Onsager's lower bound for the lawrencium atom

The lawrencium atom has 103 electrons and a fixed nucleus, with H = Σᵢ(−½∇ᵢ² − 103/rᵢ) + W (continuum, nonrelativistic, atomic units), where W sums 1/rᵢⱼ over 5253 pairs. Bound its lowest energy E by replacing W with a one-electron potential.

Bounds are rounded outwards (lower ones down, upper ones up). Gaps and percentages come from the printed numbers.

The Hartree–Fock determinant [Rn] 5f¹⁴ 6d² 7s ⁴F gives E ≤ −33557. Its repulsion, 12558, is a spherical Hartree energy of 13078 less X = 520 for exchange and self-interaction. Dropping W leaves hydrogenic shells with 2, 8, 18, 32 and 43 electrons, so E ≥ −103²(2/2 + 8/8 + 18/18 + 32/32 + 43/50) ≥ −51560.

Smear each electron into a unit cloud ∝ exp(−|x − xᵢ|²/s²). By Newton's theorem two clouds repel by at most 1/rᵢⱼ, and the 103 clouds minus any screening charge σ have positive Coulomb energy, a square that we drop. If σ is a sum of Gaussians with charges q and radii a,

W ≥ Σᵢu(rᵢ) − D,  u(r) = Σq erf(r/√(a² + s²))/r − 1/(√(2π)s),  D = ΣΣqq′/√(π(a² + a′²)).

The electrons are now independent, so E is at least the sum of the 103 lowest levels of −½∇² − 103/r + u, less D. One Gaussian, with q = 77.1, a = 0.21 and s = 0.054, makes u = 77.1 erf(r/√0.047016)/r − 1/(0.054√(2π)) and D = 77.1²/(0.21√(2π)) ≤ 11292.75. Sturm counts bound the levels from below, per electron: 1s² −4911.48, 2s² −943.20, 2p⁶ −940.14, 3s² −245.37, 3p⁶ −239.65, 3d¹⁰ −227.58, 4s² −70.39, 4p⁶ −65.16, 4d¹⁰ −53.91, 5s² −36.68, 4f¹⁴ −34.87, 5p⁶ −34.60, 5d¹⁰ −30.54, 6s² −24.69, 5f¹⁴ −24.62, 6p⁶ −23.69, 6d³ −21.74, so E ≥ −24301.44 − 11292.75 ≥ −35595.

Mean radii run from 0.015 to 4.8, so let each electron take, at each r, the allowed s that makes u largest. Each row refits the parameters (the first four rows start from the later ones), and its gap is measured from −33557.

Gaussians in σ | total charge | allowed widths | E ≥ | gap | gap/X | seconds
1 | 77.1 | 0.054 | −35595 | 2038 | 3.92 | 0.6
6 | 101.78 | 0.042 | −34737 | 1180 | 2.27 | 0.9
6 | 101.7 | 0.024, 0.092 | −34301 | 744 | 1.43 | 0.9
6 | 101.7 | 0.019, 0.051, 0.17 | −34184 | 627 | 1.21 | 1
1 | 74.2 | all | −35229 | 1672 | 3.22 | 0.5
2 | 91.4 | all | −34253 | 696 | 1.34 | 0.6
3 | 99 | all | −34092 | 535 | 1.03 | 2
4 | 100.4 | all | −34070 | 513 | 0.987 | 2
5 | 102.5 | all | −34066 | 509 | 0.979 | 4
6 | 102.7 | all | −34065 | 508 | 0.977 | 3

Of the first row's gap, more Gaussians alone remove 42%, free widths alone 18%, and both 75%.

With the single width 0.042, (q, a) = (0.68, 0.037), (4.3, 0.051), (13.5, 0.085), (34.1, 0.21), (34.8, 0.59), (14.4, 1.5) gives D ≤ 12368.43 and, per electron, the lower bounds 1s² −4813.25, 2s² −875.80, 2p⁶ −864.51, 3s² −230.95, 3p⁶ −220.92, 3d¹⁰ −198.19, 4s² −66.97, 4p⁶ −61.59, 4d¹⁰ −50.36, 4f¹⁴ −33.48, 5s² −21.63, 5p⁶ −19.34, 5d¹⁰ −14.97, 6s² −10.90, 6p⁶ −10.29, 5f¹⁴ −9.72, 7s² −9.69, 7p −9.63, so E ≥ −22367.91 − 12368.43 ≥ −34737.

The last row's (q, a) = (1.5, 0.013), (5.1, 0.037), (13.9, 0.089), (32.8, 0.22), (34.4, 0.58), (15, 1.4) gives D ≤ 13058.22 (the unrounded sum of self-energies near 69.0, 280, 866, 1951, 814, 64.1 and cross terms near 220, 262, 252, 100, 18.1, 830, 846, 341, 61.6, 2168, 919, 168, 2052, 392, 384). At a few radii, with one term for each Gaussian and the smeared electron's self-energy last, adding the terms as rounded:

r | best s | u(r) | screened charge 103 − ru
0.01 | 0.010 | 92 + 147 + 174 + 168 + 67 + 12 − 40 = 620 | 96.8
0.03 | 0.016 | 48 + 120 + 167 + 167 + 67 + 12 − 25 = 556 | 86.3
0.1 | 0.034 | 15.0 + 50.8 + 119.9 + 155.7 + 66.2 + 12.1 − 11.7 = 408.0 | 62.2
0.3 | 0.082 | 5.0 + 17.0 + 46.3 + 101.6 + 60.9 + 11.9 − 4.9 = 237.8 | 31.7
1 | 0.29 | 1.50 + 5.10 + 13.90 + 32.80 + 33.40 + 10.16 − 1.38 = 95.48 | 7.5
3 | 1.1 | 0.50 + 1.70 + 4.63 + 10.93 + 11.46 + 4.91 − 0.36 = 33.77 | 1.7
10 | 4.2 | 0.150 + 0.510 + 1.389 + 3.277 + 3.437 + 1.498 − 0.095 = 10.166 | 1.3

Its lowest levels, beside those of the bare nucleus:

subshell | electrons | −103²/2n² | level ≥ | running sum
1s | 2 | −5305 | −4699.95 | −9399.90
2s | 2 | −1326 | −839.27 | −11078.44
2p | 6 | −1326 | −817.23 | −15981.82
3s | 2 | −589 | −221.01 | −16423.84
3p | 6 | −589 | −209.48 | −17680.72
3d | 10 | −589 | −187.35 | −19554.22
4s | 2 | −332 | −59.48 | −19673.18
4p | 6 | −332 | −53.83 | −19996.16
4d | 10 | −332 | −43.07 | −20426.86
4f | 14 | −332 | −27.91 | −20817.60
5s | 2 | −212 | −13.34 | −20844.28
5p | 6 | −212 | −10.95 | −20909.98
5d | 10 | −212 | −6.62 | −20976.18
6s | 2 | −147 | −1.88 | −20979.94
5f | 14 | −212 | −1.31 | −20998.28
6p | 6 | −147 | −1.19 | −21005.42
7s | 2 | −108 | −0.27 | −21005.96
6d | 1 | −147 | −0.25 | −21006.21

So E ≥ −21006.21 − 13058.22 ≥ −34065, and the gap of 508 is 1.5% of the upper bound's size and 4.0% of the repulsion. Compared with the determinant, the lowest filling has 1 more in 7s, with 1 fewer in 6d. Deleting each Gaussian in turn, without refitting, costs 69, 383, 1433, 3290, 1188 and 77.

Evaluating each step in the determinant splits the gap (uncertified):

source | first row | last row
smearing | 770 | 219
square: clouds about their spherical mean | 445 | 283
square: that mean minus σ | 677 | 2
the rest: orbital relaxation, mesh and rounding | 146 | 4

The hole energy, u minus the potential of σ, stands in for exchange. Per electron:

orbital | ⟨r⟩ | s there | exchange | hole energy | ratio
1s | 0.015 | 0.011 | −36.4 | −56.0 | 1.5
2s | 0.061 | 0.025 | −15.4 | −26.7 | 1.7
2p | 0.051 | 0.022 | −15.3 | −29.5 | 1.9
3s | 0.15 | 0.046 | −8.09 | −14.6 | 1.8
3p | 0.14 | 0.044 | −7.96 | −15.4 | 1.9
3d | 0.12 | 0.039 | −7.84 | −16.3 | 2.1
4s | 0.31 | 0.084 | −4.43 | −8.10 | 1.8
4p | 0.31 | 0.084 | −4.27 | −8.24 | 1.9
4d | 0.31 | 0.084 | −4.02 | −8.34 | 2.1
4f | 0.29 | 0.079 | −3.65 | −8.37 | 2.3
5s | 0.63 | 0.17 | −2.21 | −4.14 | 1.9
5p | 0.65 | 0.18 | −2.06 | −4.04 | 2.0
5d | 0.71 | 0.20 | −1.76 | −3.73 | 2.1
5f | 0.91 | 0.26 | −1.19 | −2.91 | 2.4
6s | 1.5 | 0.48 | −0.723 | −1.57 | 2.2
6p | 1.7 | 0.56 | −0.572 | −1.36 | 2.4
6d | 2.8 | 1.0 | −0.297 | −0.724 | 2.4
7s | 4.8 | 1.9 | −0.126 | −0.327 | 2.6

Summed over the determinant's electrons, hole energies overshoot exchange by 39, 108, 142, 140, 60, 7.3 and 0.20 in shells n = 1, 2, 3, 4, 5, 6 and 7. The Thomas–Fermi energy −0.768745 × 103^(7/3) = −38230 is provably too low, and with Scott's term 103²/2 it becomes −32926, which is provably too high. The gap is 2870 times the 7s orbital's binding energy, 0.177, far too coarse for ionization energies.